Classical Heisenberg spins on the stacked triangular lattice, with J₁, J₂, J₃′, J₄ and J₅

The infinite stacked triangular lattice consists of the integer points (x, y, z), with metric R² = x² + xy + y² + 2z². Each site has a classical unit vector S in three dimensions, and H = Σ J Sᵢ·Sⱼ, counting each pair once, with couplings labelled by symmetry class.

class | R² | example | pairs per site
1 | 1 | (0,0,0) to (1,0,0) | 3
2 | 2 | (0,0,0) to (0,0,1) | 1
3′ | 3 | (0,0,0) to (1,1,0), Δz = 0 | 3
4 | 4 | (0,0,0) to (2,0,0) | 3
5 | 5 | (0,0,0) to (1,1,1) | 6

Bound the ground-state energy per site, E₀, for (J₁, J₂, J₃′, J₄, J₅) = (−3, −2, −3, 1, 2), (10, −5, 3, 3, 1), (4, 2, 4, 3, 1) and (8, −4, 3, −2, 1).

Decimal bounds are rounded outwards (lower ones down, upper ones up). Gaps come from the printed bounds.

The Luttinger–Tisza method relaxes |S| = 1 on every site to ⟨|S|²⟩ = 1 on average. The energy is then a quadratic form in Fourier modes, so E₀ ≥ min λ(k), where λ is Λ = ½ Σ J e^(ik·r), summed over the separations r. Here k·r = ux + vy + wz.
Λ = J₁(cos u + cos(u−v) + cos v) + J₂ cos w + J₃′(cos(2u−v) + cos(u+v) + cos(u−2v)) + J₄(cos 2u + cos(2u−2v) + cos 2v) + J₅(cos(2u−v+w) + cos(2u−v−w) + cos(u+v+w) + cos(u+v−w) + cos(u−2v+w) + cos(u−2v−w))

Symmetric points of the zone give:
k₁ = (0°, 0°, 0°): 3J₁ + J₂ + 3J₃′ + 3J₄ + 6J₅
k₂ = (180°, 0°, 0°): J₂ + 3J₄ − J₁ − J₃′ − 2J₅
k₃ = (0°, 0°, 180°): 3J₁ − J₂ + 3J₃′ + 3J₄ − 6J₅
k₄ = (−120°, 120°, 0°): (2J₂ + 6J₃′ + 12J₅ − 3J₁ − 3J₄)/2
k₅ = (180°, 0°, 180°): 3J₄ + 2J₅ − J₁ − J₂ − J₃′
k₆ = (−120°, 120°, 180°): (6J₃′ − 3J₁ − 2J₂ − 3J₄ − 12J₅)/2

For (−3, −2, −3, 1, 2), in terms of each class's mean C = ⟨Sᵢ·Sⱼ⟩, the energy per site is E = −9C₁ − 2C₂ − 9C₃′ + 3C₄ + 12C₅ ≥ −35. A squared sum of the spins a, b, c, … of a cluster is never negative, and averaging it over the cluster's symmetry images constrains these means. Brackets give the classes of its pairs. Elaborate squares can do better than simple ones, but are listed only where they match the best bound from λ.
On the right triangle a (0,0,0), b (2,0,0), c (0,1,0) [ac in class 1; bc in 3′; ab in 4], ⟨|a + b − 2c|²⟩ = 6 − 4C₁ − 4C₃′ + 2C₄, so L₁ = 3 − 2C₁ − 2C₃′ + C₄ ≥ 0.
On the triangle a (0,1,0), b (1,2,0), c (2,0,1) [ab in 3′; ac, bc in 5], ⟨|a + b + 2c|²⟩ = 6 + 2C₃′ + 8C₅, so L₂ = 3 + C₃′ + 4C₅ ≥ 0.
On (0,0,0), (1,1,0), (0,0,1) [ac in 2; ab in 3′; bc in 5], ⟨|2b + c − a|²⟩ = 6 − 2C₂ − 4C₃′ + 4C₅, so L₃ = 3 − C₂ − 2C₃′ + 2C₅ ≥ 0. So E + 25 = 3L₁ + L₂ + 2L₃ + 3(1 − C₁) + 4(1 + C₅) ≥ 0.
In floating point, λ = −5, 3, −25, 4, 15, −16 at the symmetric points. The least found is −25, at k₃.
Collinear spins at azimuth k·r on the site at r, with k = (0°, 0°, 180°), all at polar angle 90° (as whenever none is given), have C = (1, −1, 1, 1, −1) and E = −25. So E₀ = −25. Relative to the size of the upper bound, the gaps were 40% (bonds) and 0 (squares). The lower bound used only ⟨|S|²⟩ = 1, so it holds for every mode. The uniform mode has eigenvalue −5, so at magnetization M, E ≥ −25 + 20M², and a field h ≥ 40, which adds −hM, saturates the spins.

For (10, −5, 3, 3, 1), E = 30C₁ − 5C₂ + 9C₃′ + 9C₄ + 6C₅ ≥ −59.
On a (1,−1,0), b (0,0,0), c (1,0,0), d (2,0,0), e (0,1,0), f (1,1,0) [ab, ac, bc, be, cd, ce, cf, df, ef in 1; ad, ae, bf, de in 3′; af, bd in 4], ⟨|a + b + c + d + e + f|²⟩ = 6 + 18C₁ + 8C₃′ + 4C₄, so L₄ = 3 + 9C₁ + 4C₃′ + 2C₄ ≥ 0.
On the rectangle a (0,0,0), b (1,1,0), c (0,0,1), d (1,1,1) [ac, bd in 2; ab, cd in 3′; ad, bc in 5], ⟨|b + c − a − d|²⟩ = 4 − 4C₂ − 4C₃′ + 4C₅, so L₅ = 1 − C₂ − C₃′ + C₅ ≥ 0.
On the regular hexagon a (1,0,0), b (2,0,0), c (0,1,0), d (2,1,0), e (0,2,0), f (1,2,0) [ab, ac, bd, ce, df, ef in 1; ad, ae, bc, bf, cf, de in 3′; af, be, cd in 4], ⟨|a + b + c + d + e + f|²⟩ = 6 + 12C₁ + 12C₃′ + 6C₄, so L₆ = 1 + 2C₁ + 2C₃′ + C₄ ≥ 0.
On a (0,0,0), b (1,0,0), c (2,0,0), d (0,1,0), e (1,1,0), f (0,2,0) [ab, ad, bc, bd, be, ce, de, df, ef in 1; ae, bf, cd in 3′; ac, af, cf in 4], ⟨|a + b + c + d + e + f|²⟩ = 6 + 18C₁ + 6C₃′ + 6C₄, so L₇ = 1 + 3C₁ + C₃′ + C₄ ≥ 0.
On the sites of L₂, L₈ = ⟨|a + b + c|²⟩ = 3 + 2C₃′ + 4C₅ ≥ 0. So E + 65/4 = (3/2)L₄ + 5L₅ + (3/2)L₆ + (9/2)L₇ + (1/4)L₈ ≥ 0.
Here λ = 49, −11, 47, −19/2, 3, −23/2 at the symmetric points. A numerical search suggests the line k = (2q, q, 0). Along it, with t = cos q, λ = 24t⁴ + 40t³ + 8t² − 10t − 13, which is least at t = 0.2157. The least found is −14.3314, at k = (155.1°, 77.5°, 0°). A grid of N steps along each reciprocal period misses at most B(2π/N)²/8, where B sums bounds on Λ's second derivatives in those phases. With B = 159, the grids N = 8, 64, 8192 (refined only where needed, in interval arithmetic) have the least λ = −13.2132, −14.3146, −14.3314, and so prove E₀ ≥ −25.5, −14.51, −14.3315, in 0.3 s.
Coplanar spins with k = (155.1°, 77.5°, 0°) have C = (−0.158623, 1, −0.071122, −0.389543, −0.071122) and E ≤ −14.3314. So −14.3315 ≤ E₀ ≤ −14.3314. The gaps were 312% (bonds), 13% (squares) and 0.00070% (Luttinger–Tisza, all from the grid and rounding).

For (4, 2, 4, 3, 1), E = 12C₁ + 2C₂ + 12C₃′ + 9C₄ + 6C₅ ≥ −41.
On a (2,0,0), b (0,1,0), c (1,2,0), d (2,0,1), e (0,1,1), f (1,2,1) [ad, be, cf in 2; ab, ac, bc, de, df, ef in 3′; ae, af, bd, bf, cd, ce in 5], ⟨|a + b + c + d + e + f|²⟩ = 6 + 6C₂ + 12C₃′ + 12C₅, so L₉ = 1 + C₂ + 2C₃′ + 2C₅ ≥ 0.
On (0,0,0), (2,0,0), (0,2,0) [all pairs in class 4], ⟨|a + b + c|²⟩ = 3 + 6C₄, so L₁₀ = 1 + 2C₄ ≥ 0. So E + 41/4 = (2/3)L₅ + (5/2)L₆ + (7/3)L₇ + (8/3)L₉ + (25/12)L₁₀ ≥ 0.
Here λ = 41, 1, 25, 19/2, 1, −13/2 at the symmetric points. A numerical search suggests the line k = (2q, q, 180°). Along it, with t = cos q, λ = 24t⁴ + 16t³ − 4t² − 4t − 7, which is least at t = 0.2887. The least found is −7.9365, at k = (146.4°, 73.2°, 180°). With B = 144, the grids N = 8, 64, 8192 have the least λ = −7, −7.9364, −7.93647, and so prove E₀ ≥ −18.2, −8.11, −7.9365, in 0.4 s.
Coplanar spins with k = (146.4°, 73.2°, 180°) have C = (−0.08495, −1, −0.18034, −0.42611, 0.18034) and E ≤ −7.9364. So −7.9365 ≤ E₀ ≤ −7.9364. The gaps were 417% (bonds), 29% (squares) and 0.0013% (Luttinger–Tisza, all from the grid and rounding).

For (8, −4, 3, −2, 1), E = 24C₁ − 4C₂ + 9C₃′ − 6C₄ + 6C₅ ≥ −49.
On the sites of L₅, ⟨|a + b − c − d|²⟩ = 4 − 4C₂ + 4C₃′ − 4C₅, so L₁₁ = 1 − C₂ + C₃′ − C₅ ≥ 0.
On the rhombus a (0,0,0), b (1,0,0), c (0,1,0), d (1,1,0) [ab, ac, bc, bd, cd in 1; ad in 3′], ⟨|a + b + c + d|²⟩ = 4 + 10C₁ + 2C₃′, so L₁₂ = 2 + 5C₁ + C₃′ ≥ 0.
On a (0,0,0), b (1,0,0), c (2,0,0), d (1,−1,1), e (0,1,1) [ab, bc in 1; ad, ae, bd, be in a further class 3, with R² = 3; de in 3′; ac in 4; cd, ce in 5], ⟨|b + 2c + d + e − a|²⟩ = 8 + 2C₁ + 2C₃′ − 4C₄ + 8C₅, so L₁₃ = 4 + C₁ + C₃′ − 2C₄ + 4C₅ ≥ 0. So E + 23 = (5/2)L₁₁ + (35/8)L₁₂ + (17/8)L₁₃ + (3/2)(1 − C₂) + (7/4)(1 − C₄) ≥ 0.
Here λ = 29, −23, 25, 2, −11, −2 at the symmetric points. The least found is −23, at k₂.
Collinear spins with k = (180°, 0°, 0°) have C = (−1/3, 1, −1/3, 1, −1/3) and E = −23. So E₀ = −23. The gaps were 113% (bonds) and 0 (squares).